Ground-state bootstrap of a loop of four Josephson junctions

Superconducting islands 1, 2 and 3 and the ground, 0, are joined by the junctions 1–0, 1–3, 2–0 and 2–3 (flux phase π/2). A junction of the default area, 1, has capacitance C and Josephson energy 6, in units of e²/2C. A further capacitance C joins each of 1–0, 2–0 and 3–0. H = 4nᵀc⁻¹n + V, where c is the capacitance matrix in units of C, nⱼ = −i ∂/∂φⱼ counts Cooper pairs, with no cut-off, and
  V = −6 cos φ₁ − 6 cos φ₂ − 6 cos(φ₁ − φ₃) + 6 sin(φ₂ − φ₃).
Bound the ground energy E₀ on both sides.

Bounds, including derived ones, are rounded outwards (lower ones down, upper ones up). Gaps and growth factors come from the printed numbers.

Here c = [3, 0, −1; 0, 3, −1; −1, −1, 3], so the charging energy is (32n₁² + 8n₁n₂ + 24n₁n₃ + 32n₂² + 24n₂n₃ + 36n₃²)/21. For an angle θ, write i[H, θ] = 2κm with [θ, m] = i, and V′ = i[m, V]. The stationarity of m sin tθ is the recursion 2κt⟨m cos tθ m⟩ = ⟨V′ sin tθ⟩ − ½κt³⟨cos tθ⟩. For instance, at t = 1:
  θ = φ₁: κ = 32/21, m = n₁ + 0.125n₂ + 0.375n₃, V′ = 6 sin φ₁ + 0.75 sin φ₂ + 3.75 sin(φ₁ − φ₃) − 1.5 cos(φ₂ − φ₃)
    ⟨m cos θ m⟩ = (504 − 128⟨cos φ₁⟩ + 315⟨cos φ₃⟩ − 504⟨cos 2φ₁⟩ − 63⟨cos(φ₁ + φ₂)⟩ + 63⟨cos(φ₁ − φ₂)⟩ − 315⟨cos(2φ₁ − φ₃)⟩ − 126⟨sin(φ₁ + φ₂ − φ₃)⟩ − 126⟨sin(φ₁ − φ₂ + φ₃)⟩)/512
  θ = φ₁ − φ₃: κ = 44/21, m = (5n₁ − 2n₂ − 6n₃)/11, V′ = (30 sin φ₁ − 12 sin φ₂ + 66 sin(φ₁ − φ₃) + 24 cos(φ₂ − φ₃))/11
    ⟨m cos θ m⟩ = (693 + 315⟨cos φ₃⟩ − 242⟨cos(φ₁ − φ₃)⟩ + 252⟨sin(φ₁ − φ₂)⟩ − 315⟨cos(2φ₁ − φ₃)⟩ + 126⟨cos(φ₁ + φ₂ − φ₃)⟩ − 126⟨cos(φ₁ − φ₂ − φ₃)⟩ − 693⟨cos(2φ₁ − 2φ₃)⟩ + 252⟨sin(φ₁ + φ₂ − 2φ₃)⟩)/968

For a real periodic F, H is the local energy ε = (H exp F)/exp F plus a positive form in the operators ∂ⱼ − ∂ⱼF. Take
  F = cos φ₁ + cos φ₂ + 0.9 cos(φ₁ − φ₃) − 0.9 sin(φ₂ − φ₃)
  ∂₁F = −sin φ₁ − 0.9 sin(φ₁ − φ₃)
  ∂₂F = −sin φ₂ − 0.9 cos(φ₂ − φ₃)
  ∂₃F = 0.9 sin(φ₁ − φ₃) + 0.9 cos(φ₂ − φ₃)
  ε = (−3382 − 4700 cos φ₁ − 4700 cos φ₂ − 900 cos φ₃ − 900 sin φ₃ + 800 cos 2φ₁ + 200 cos(φ₁ + φ₂) − 4320 cos(φ₁ − φ₃) − 200 cos(φ₁ − φ₂) − 648 sin(φ₁ − φ₂) + 800 cos 2φ₂ + 4320 sin(φ₂ − φ₃) + 900 cos(2φ₁ − φ₃) − 360 cos(φ₁ + φ₂ − φ₃) + 360 sin(φ₁ + φ₂ − φ₃) + 360 sin(φ₁ − φ₂ + φ₃) + 360 cos(φ₁ − φ₂ − φ₃) − 900 sin(2φ₂ − φ₃) + 891 cos(2φ₁ − 2φ₃) − 648 sin(φ₁ + φ₂ − 2φ₃) − 891 cos(2φ₂ − 2φ₃))/1050
A sum of squares proves ε ≥ −16.1, so E₀ ≥ −16.1.

At level L, an operator O combines products of up to L of V's exponentials, and of up to L − 1 with one nⱼ. Every state has ⟨O†O⟩ ≥ 0, and the ground state is stationary and has ⟨O†[H, O]⟩ ≥ 0 too. The least and greatest ⟨H⟩ that they allow bound E₀, by exactly checked semidefinite duals. The gap is from the lower bound to the best trial energy, relative to the zero-point energy, E₀ − min V ≈ 7.31.

L | operators | lower, from ⟨O†O⟩ alone | lower | upper | gap | seconds
1 | 12 | −15.45 | −15.36 | none | 0.068 | 0.1
2 | 62 | −14.882 | −14.8674 | −9.13 | 6.8×10⁻⁴ | 35

Trial states give E₀ ≤ −13.81 (a product state) and E₀ ≤ −14.8624 (all |nⱼ| ≤ 9). With constraints left out at level 2:

restriction | lower | distance from the best trial energy grows by
⟨O†[H, O]⟩ ≥ 0 only at level 1, stationarity kept | −14.880 | ×3.5
no product of two exponentials | −14.902 | ×7.9
no new operator uses φ₂ − φ₃ | −14.879 | ×3.3

The constraints bound other means too. The last two columns are uncertified.

mean of | certified at level 2, with ⟨H⟩ ≤ the trial energy | an optimum of ⟨O†O⟩ ≥ 0 at level 1 | product state
cos φ₁ | [0.7778, 0.7797] | 0.77 | 0.81
cos(φ₁ − φ₃) | [0.7469, 0.7491] | 0.76 | 0.67
cos φ₂ | [0.7778, 0.7797] | 0.77 | 0.81
sin(φ₂ − φ₃) | [−0.7491, −0.7469] | −0.76 | −0.67

With a flux phase of 0 on junction 2–3 instead, level 2 and a trial state put E₀ in [−16.3727, −16.3683], lower by at least 1.50. With a flux phase of π on junction 2–3 instead, level 2 and a trial state put E₀ in [−10.828, −10.782], higher by at least 4.03. The harmonic approximation min V + ½Σω, with min V ≈ −22.173 and ω ≈ 4.05, 5.44, 5.86, gives −14.498, which is provably too high.